A gap from dropping squares of the density: 5 electrons in 4 orbitals of the radical cation of hydroxylamine with its N–O bond stretched to 2.15 Å

H₃NO⁺, the radical cation of hydroxylamine (SMILES NO), with its N–O bond stretched from 1.30 to 2.15 Å. We keep 5 electrons in 4 localized ROHF/cc-pVDZ orbitals of the doublet, and freeze the other 12. Filled in the mean field: 1 = sp(O), 2 = σ(N–O). Half filled: 3 = p(N). Empty: 4 = σ*(N–O).
H = Σ h_pq E_pq + ½ Σ (pq|rs) (E_pq E_rs − δ_qr E_ps), where E_pq = a†_p↑ a_q↑ + a†_p↓ a_q↓. It is defined by these rounded integrals, in millihartree, with h_pq = h_qp and (pq|rs) = (qp|rs) = (rs|pq). Any others are small, and are set to zero.
h11 = −3166, h22 = −2934, h33 = −2376, h44 = −2636, h12 = −97, h14 = 111, h24 = 2
(11|11) = 919, (11|22) = 369, (11|33) = 241, (11|44) = 649, (22|22) = 642, (22|33) = 573, (22|44) = 470, (33|33) = 705, (33|44) = 363, (44|44) = 634
(12|12) = 20, (14|14) = 94, (23|23) = 80, (24|24) = 138, (34|34) = 14
(11|12) = −6, (11|14) = 1, (11|24) = −155, (22|12) = 14, (22|14) = −41, (22|24) = 131, (33|12) = 5, (33|14) = −30, (33|24) = 149, (44|12) = 5, (44|14) = −21, (44|24) = −74
(12|14) = −42, (13|23) = −2, (13|34) = −1, (14|24) = −8, (23|34) = 25

The aim is a proved window on the lowest doublet level of one symmetry, with a gap that comes from an operator below H whose levels can be written down. The exact low levels and their states were computed first, by diagonalization. No proof relies on them, but they were used to pose the problem, and help to choose the symmetry, where to start, which bounds to try or keep and when to stop. A ket such as |u2du⟩ is the normalized, spin-adapted configuration with those occupations n1, n2, …, where u and d are single electrons that raise and lower the running spin by ½ (Condon–Shortley phases, creators in orbital order). Numbers are shown rounded, so 0.00 need not be exactly zero, and bounds are rounded outwards. Any number whose inputs aren't all shown comes from unrounded values, and a list of the lowest or largest may stop within a tie.

Setting up
Every term of H conserves the parity of n3. E₁ ≤ E₂ ≤ … are the levels of H on the 9 doublet configurations of 5 electrons with n3 odd.
Measure energies from ⟨22u0|H|22u0⟩ = 2h11 + 2h22 + h33 + (11|11) + (22|22) + 4(11|22) + 2(11|33) + 2(22|33) − 2(12|12) − (23|23) = −2·3166 − 2·2934 − 2376 + 919 + 642 + 4·369 + 2·241 + 2·573 − 2·20 − 80 = −10031. The mean field of |22u0⟩, F_pq = h_pq + Σ_r n_r [(pq|rr) − ½(pr|rq)], has F11 = −1288, F22 = −1041, F33 = −475.5, F44 = −274 and F12 = −83, with the rest at most 1.5 in size.
The lowest diagonal energies:
  |22u0⟩ at 0
  ⟨u2du|H|u2du⟩ = F44 − F11 − (11|44) + ½(14|14) = −274 + 1288 − 649 + ½·94 = 412 (sp(O) → σ*)
  ⟨2uud|H|2uud⟩ = F44 − F22 − (22|44) − ½(23|23) + 1.5(24|24) + (34|34) = −274 + 1041 − 470 − ½·80 + 1.5·138 + 14 = 478 (σ → σ*)
  ⟨2udu|H|2udu⟩ = F44 − F22 − (22|44) + 1.5(23|23) + ½(24|24) = −274 + 1041 − 470 + 1.5·80 + ½·138 = 486
  |u2ud⟩ at 520, |udu2⟩ at 798

A trial state for E₁
Let ψ be the normalized lowest state in a trial space of selected configurations, with the mean μ (an upper bound), the residual r = (H − μ)ψ and the variance σ² = |r|². Select |22u0⟩. Then μ = 0.0 and σ² = 29000. Adding a configuration f, with residual r and Δ = H_ff − μ, should lower μ by the second-order gain √(Δ²/4 + r²) − Δ/2 ≈ r²/Δ. Each addition cancels its share of σ², but brings new residuals.
Candidates to add:
  |2udu⟩: r = 25, Δ = 486, gain 1.3, share 2%
  |20u2⟩ (σ² → σ*²): r = 138, Δ = 1206, gain 16, share 66%
  |02u2⟩ (sp(O)² → σ*²): r = 94, Δ = 1173, gain 7.5, share 30.5%
Add |20u2⟩ and |02u2⟩, the best two of these for μ. Then μ = −22.5 and σ² = 2900. If the first level is E and the second is at least β > μ, then ⟨(H − E)(H − β)⟩ ≥ 0 gives Temple's bound E ≥ μ − σ²/(β − μ), whose last term is the loss.

Dropping every square
For any occupations ν, put ρ_pp = n_p − ν_p and, for p < q, ρ_pq = E_pq + E_qp. With a and b running over these pairs, H = c + Σ u_a ρ_a + W, where W = ½ Σ (a|b) ρ_a ρ_b and u_pq = h_pq + Σ_r [ν_r (pq|rr) − ½(pr|rq)]. Any part of W with a positive definite matrix is a sum of squares and can be dropped, as in Onsager's argument.
Take ν from |22u0⟩, so that u_pq = F_pq + ½ Σ_r (ν_r − 1)(pr|rq):
  u11 = −1288 + ½(919 + 20 − 94) = −865.5
  u22 = −1041 + ½(20 + 642 − 138) = −779
  u33 = −475.5 + ½(80 − 14) = −442.5
  u44 = −274 + ½(94 + 138 − 634) = −475
  u24 = 1.5 + ½(−42 + 131 + 74) = 83
  u12 = −75, u14 = 11.5
There W has the mean ½ Σ (pq|pq)⟨ρ_pq²⟩ = 94 + ½·80 + 138 + ½·14 = 279, so c = −279. The rounded matrix (a|b) is positive definite, by an exact check, once 0.5 is added to each (pq|pq) with p < q. As ρ_pq² ≤ 4, this shows that W ≥ −½·0.5·4·6 = −6. That leaves the one-electron operator 3446.5 + Σ u_pq E_pq. Rotating the orbitals within each symmetry to diagonalize u turns its diagonal into −915.2, −750.6, −442.5 and −453.7. The lowest fillings in this sector:
  2210, one doublet: 3446.5 − 2·915.2 − 2·750.6 − 442.5 = −327.6
  2111, two doublets: −327.6 + 750.6 − 453.7 = −30.7
  1211, two doublets: −327.6 + 915.2 − 453.7 = 133.9
So E₁ ≥ −328 and E₂ ≥ −31. With β = −31, which isn't above μ, there's no bound yet.

Keeping the Coulomb terms
For a diagonal bound, keep back C = ½κ Σ (pp|qq) ρ_pp ρ_qq − ½η Σ ρ_pp² from W, and borrow ½ε ρ_pq² for each p < q, with ε large enough that the rest is positive definite given Σ ρ_pp = 0. Since ρ_pq is at most m = 2 − |n_p + n_q − 2| in size, H is at least the diagonal B = c + Σ u_pp ρ_pp + C − Σ |u_pq| m − ½ε Σ m². Scan 21 pairs of κ and η. With β for level 2 of B, these rows have the best pair and some others:
  κ = 0 and η = 0: ε = 0.5, β = −231
  κ = 0.5 and η = 0: ε = 116, β = −1013.5
  κ = 0.8 and η = 0: ε = 498.5, β = −3832
  κ = 1 and η = 5: ε = 13684.5, β = −102698
  κ = 1 and η = 10: ε = 6772.5, β = −50863
  κ = 1 and η = 20: ε = 3317, β = −24957
  κ = 1 and η = 40: ε = 1589, β = −12017
With κ = 0 and η = 0, an exact check allows ε = 0.5, and B is lowest in this sector for these occupations:
  2210, one doublet: −279 + 0 + 0 − 189 − 2.75 = −470.75
  2111, two doublets: −279 + 304 + 0 − 252.5 − 3.75 = −231.25
  1211, two doublets: −279 + 390.5 + 0 − 181 − 3.75 = −73.25
So E₁ ≥ −471 and E₂ ≥ −232. With β = −232, which isn't above μ, there's no bound yet.

Giving the squares back to the lowest configurations
On |22u0⟩, |2uud⟩, |2udu⟩, |u2ud⟩, |u2du⟩ and |20u2⟩, B is −471, −231, −231, −73, −73 and 10, whereas H_ff is 0, 478, 486, 520, 412 and 1206. On the rest, B ≥ 167. Of three such sets of lowest configurations that were tried, this one best combines a wide gap with a small matrix.
Let i and j run over a model space, and on the span of the other configurations let H be at least a diagonal matrix with entries b_f > e. Completing the square in their amplitudes folds them into the effective Hamiltonian M_ij = H_ij − Σ_f H_if H_fj/(b_f − e) (Löwdin's partitioning). As H − e has no more negative eigenvalues than M − e, and M falls as e rises, level k is at least the lesser of e and M's k-th eigenvalue.
Fold into |22u0⟩, |2uud⟩, |2udu⟩, |u2ud⟩, |u2du⟩ and |20u2⟩, with b_f = B_f and e = 115. This e is a round value near the best one, which was found numerically. The largest terms:
  |uud2⟩: couplings 0, 11.5, −18, 11, 24, 2.4; H_ff = 838, b_f − e = 52
  |udu2⟩: couplings 11, 18, 9.5, 97, 81, −112; H_ff = 798, b_f − e = 52
  |02u2⟩: couplings 94, −51, −30, 26, 16, 20; H_ff = 1173, b_f − e = 211
Then:
  M11 = 0 − 94²/211 − 11²/52 = −44
  M22 = 478 − 51²/211 − 18²/52 − 11.5²/52 = 457
  M33 = 486 − 18²/52 − 30²/211 − 9.5²/52 = 474
  M44 = 520 − 97²/52 − 26²/211 − 11²/52 = 334
  M46 = 0 + 97·111.7/52.25 − 26·20/211 − 11·2.4/52 = 204
M's lower triangle:
  |22u0⟩: −44.3
  |2uud⟩: 2, 457
  |2udu⟩: 37, 101, 474
  |u2ud⟩: −32.4, 37, −17, 334
  |u2du⟩: −26.2, −36, 67, −88, 274
  |20u2⟩: 153.3, 308, 141, 204, 171, 965
Its lowest eigenvalues are −103, 137, 313, 399 and 486. So E₂ ≥ 115. With β = 115, E₁ ≥ −22.54 − 2895/138 = −43.6.
Keeping squares within bonds was also tried, and gives β = −263 (computed), so it isn't used.

Improving the trial state for E₁
Candidates to add:
  |2uud⟩: r = −0.11·265 − 0.991·17.1 + 0.076·51 = −42.2, Δ = 501, gain 3.5, share 61.5%
  |2udu⟩: r = 0.991·25.46 − 0.11·117 + 0.076·30 = 14.6, Δ = 509, gain 0.42, share 7%
  |udu2⟩ (sp(O) σ → σ*²): r = 0.11·112 + 0.991·11 + 0.076·83 = 30, Δ = 821, gain 1.1, share 31%
Add |2uud⟩ and |udu2⟩, the best two of these for the window. Then μ = −27.89 and σ² = 524. So E₁ ≥ −27.894 − 524/142.9 = −31.57. From here, aim for a window of at most 2 on E₁.
Candidates to add:
  |2udu⟩: r = 21.583, Δ = 514, gain 0.905, share 89%
  |u2du⟩: r = −6.58, Δ = 440, gain 0.098, share 8%
  |uud2⟩: r = 3.8, Δ = 866, gain 0.017, share 3%
Add |2udu⟩, the best one of these for the window. Then μ = −28.85 and σ² = 118. So E₁ ≥ −28.848 − 118.3/143.8 = −29.68. Instead, |u2du⟩ gives μ = −27.99, σ² = 535, E₁ ≥ −31.74; |uud2⟩ gives μ = −27.91, σ² = 515, E₁ ≥ −31.52.

Result
So E₁ lies in [−29.68, −28.84], a window of 0.84. Diagonalization gives E₁ = −29.122 and E₂ = 296 (computed).
Temple's loss with each β, for the states with σ² = 2900 and 118:
  no squares kept, β = −31: no bound
  Coulomb terms, β = −232: no bound
  folding, β = 115: 21 and 0.82
  the exact E₂, β = 296: 9.1 and 0.36